Temple and Schur bounds for Fe₄ as a sulfide-bridged cubane

Sites 1, 3 are Fe²⁺ (s = 2); sites 2, 4 are Fe³⁺ (s = 5/2). H = Σ J Sᵢ·Sⱼ over 6 bonds (model values, cm⁻¹):
J = 350 on 2–4
J = 150 on 1–3
J = 120 on 1–4
J = 100 on 1–2, 2–3, 3–4
Bound E(S), the lowest energy of total spin S, and find the ground state's spin.

Bounds are rounded outwards (lower ones down, upper ones up), and the squared elements w and the terms of Schur's sum are rounded up. Errors and differences come from the printed numbers.

With S(…) summing spins, H is H₀ = 150 S₁·S₃ + 350 S₂·S₄ + 100 S(1,3)·S(2,4) plus V = 20 S₁·S₄. If S(1,3) and S(2,4) have spins a and b, H₀ has Kambe's levels ε = 25 a(a+1) + 125 b(b+1) + 50 S(S+1) − 3962.5. Also 20 S₁·S₄ ≥ −20×2×(5/2 + 1) = −140.

By Weyl, a sector's nth level is at least its nth ε − 140; ρ is this bound for n = 2. Its first Kambe state has ⟨H⟩ = η ≥ E, where each bond of V adds J × projection factors × the dot product of the groups it joins. V's squared elements w to other states follow from 6j symbols, and only nonzero ones are listed. Temple gives E ≥ η − Σw/(ρ − η) if η < ρ. The Schur complement gives E ≥ L if L < ρ and Σ w/(ε − 140 − L) ≤ η − L.

S = 0, 5 multiplets: (a, b) = (0, 0) at ε = −3962.5, (1, 1) at −3662.5, (2, 2) at −3062.5, (3, 3) at −2162.5, …
  η = −3962.5 + 0 = −3962.5, and ρ = −3802.5.
  To (1, 1) at −3662.5: w = 20²×35/2 = 7000
  Temple: E ≥ −3962.5 − 7000/160 ≥ −4006.3.
  Schur: L = −3998.3 works, as 7000/195.8 ≤ 35.751 ≤ 35.8.

S = 1, 13 multiplets: (a, b) = (1, 0) at ε = −3812.5, (0, 1) at −3612.5, (1, 1) at −3562.5, (2, 1) at −3462.5, …
  η = −3812.5 + 0 = −3812.5, and ρ = −3752.5.
  To (0, 1) at −3612.5: w = 20²×35/6 < 2333.34
  To (1, 1) at −3562.5: w = 20²×35/24 < 583.334
  To (2, 1) at −3462.5: w = 20²×245/24 < 4083.34
  Temple: E ≥ −3812.5 − 7000.014/60 ≥ −3929.2.
  Schur: L = −3855.2 works, as 2333.34/102.7 + 583.334/152.7 + 4083.34/252.7 ≤ 22.72 + 3.8202 + 16.1589 = 42.6991 ≤ 42.7.

Diagonalization certifies −3985.2479 ≤ E(0) ≤ −3985.2478. Errors from that upper end, relative to η − E ≈ −3962.5 + 3985.2478 = 22.7478, with Schur and Ritz keeping the lowest Kambe states exactly:
  Weyl: ≥ −4102.5 (515%)
  Temple: ≥ −4006.3 (93%)
  1 state: ≥ −3998.3 (57%), ≤ −3962.5 (100%)
  2 states: ≥ −3985.296 (0.21%), ≤ −3984.90 (1.5%)
  3 states: ≥ −3985.2480 (<0.01%), ≤ −3985.2472 (<0.01%)
Second-order perturbation theory, −3962.5 − 7000/300 ≈ −3985.83, is too low by 2.6% of η − E.

For other spins Weyl gives E(2) ≥ −3652.5 from (2, 0), E(3) ≥ −3202.5 from (3, 0), E(4) ≥ −2602.5 from (4, 0), and no less for the rest. So S = 0 is lowest, by between −3855.2 + 3985.2478 = 130.0478 and −3812.5 + 3985.2479 = 172.7479 cm⁻¹.